An exciton in a polarizable monolayer in a magnetic field

The Rytova–Keldysh attraction with screening length r₀ = 0.5 is v = ∫₀^∞ e^(−t) dt/√(r² + 0.25t²). In excitonic units the relative motion in the continuum plane has H = −½∇² + V, with V = −v + 0.0002r² for equal masses and zero pseudomomentum in a field B = 0.04. Enclose E, the third level with angular momentum m = 1.

Bounds are rounded outwards (lower ones down, upper ones up), and coefficients so as to lower each tangent and raise the parabola. Gaps and percentages come from the printed numbers.

On radial functions, with measure r dr, H = −½(d²/dr² + (1/r)d/dr) + 0.5/r² + V. Near 0, v ≈ 2 ln(0.5615/r) + 4r, and far out v ≈ 1/r − 0.25/r³. Since V ≥ −1/r, the Coulomb level with two nodes, n = 7/2, gives E ≥ −1²/(2·3.5²) = −2/49. V is convex in 1/r, so it lies above its tangent at r = 9.5, 0.0535 − 1.335/r. Hence E ≥ 0.0535 − 1.335²/(2·3.5²) ≥ −0.0193. V is concave in r², so it lies below the parabola −0.0998 + 0.0003477r² that touches at r = 15. Its frequency is ω = √0.0006954, so E ≤ −0.0998 + 6ω ≤ 0.0585.

Some values, each from the unrounded v:
r | r·v | V | tangent | parabola
0.4 | 0.705 | −1.76 | −3.28 | −0.0997
1 | 0.881 | −0.881 | −1.28 | −0.0995
3 | 0.977 | −0.324 | −0.392 | −0.0967
6 | 0.993 | −0.158 | −0.169 | −0.0873
9 | 0.997 | −0.0946 | −0.0948 | −0.0716
10 | 0.998 | −0.0798 | −0.0800 | −0.0650
20 | 0.999 | 0.0300 | −0.0133 | 0.0393
30 | 1.00 | 0.147 | 0.00900 | 0.213
60 | 1.00 | 0.703 | 0.0313 | 1.15

Temple's E ≥ ⟨H⟩ − variance/(ρ − ⟨H⟩) needs a floor ρ under all but three levels of m = 1. The tangent at r = 12, with n = 9/2, gives 0.0861 − 1.687²/(2·4.5²) ≥ 0.0158. Counting nodes in a staircase below V gives ρ = 0.0589.

Lehmann's and Ritz's bounds from r (1 + αr)exp(−αr), with a geometric sequence of α chosen afresh in each row. The moments (uncertified) are Ritz's, and the variance is that of the mixture with the highest Temple bound. Gaps are relative to the last ⟨v⟩.
functions | first α | ratio | ⟨r⟩ | ⟨v⟩ | variance | lower | upper | gap/⟨v⟩ | seconds, given the α
3 | 0.39 | 1.2 | 12.6 | 0.127 | 6.4e-4 | −0.003 | 0.011 | 0.12 | 0.01
4 | 0.3 | 1.2 | 12.4 | 0.125 | 5.4e-4 | −0.001 | 0.010 | 0.091 | 0.01
5 | 0.4 | 1.3 | 12.6 | 0.122 | 1.3e-4 | 0.0070 | 0.0098 | 0.023 | 0.02
7 | 0.5 | 1.2 | 12.4 | 0.122 | 5.2e-5 | 0.00850 | 0.00923 | 0.0060 | 0.03
10 | 0.4 | 1.2 | 12.5 | 0.121 | 5.6e-6 | 0.008986 | 0.009073 | 7.2e-4 | 0.05
14 | 0.4 | 1.2 | 12.5 | 0.121 | 8.5e-7 | 0.009054 | 0.009068 | 1.2e-4 | 0.07
19 | 0.2 | 1.2 | 12.5 | 0.121 | 1.8e-7 | 0.0090619 | 0.0090649 | 2.5e-5 | 0.04

So 0.0090619 ≤ E ≤ 0.0090649. Half of the variance comes from r < 1.6 with three functions, and from r < 19 with 19. Relative to ⟨v⟩, the earlier lower bounds fall short of the best upper one by 41% (Coulomb) and 23% (tangent).

Varying r₀:
r₀ | tangent | parabola | lower | upper
0.175 | −0.0196 | 0.0585 | 0.00553 | 0.00558
0.35 | −0.0194 | 0.0584 | 0.00742 | 0.00745
0.5 | −0.0193 | 0.0585 | 0.00906 | 0.00907
0.7 | −0.0189 | 0.0586 | 0.01112 | 0.01114
1.4 | −0.0176 | 0.059 | 0.01737 | 0.01739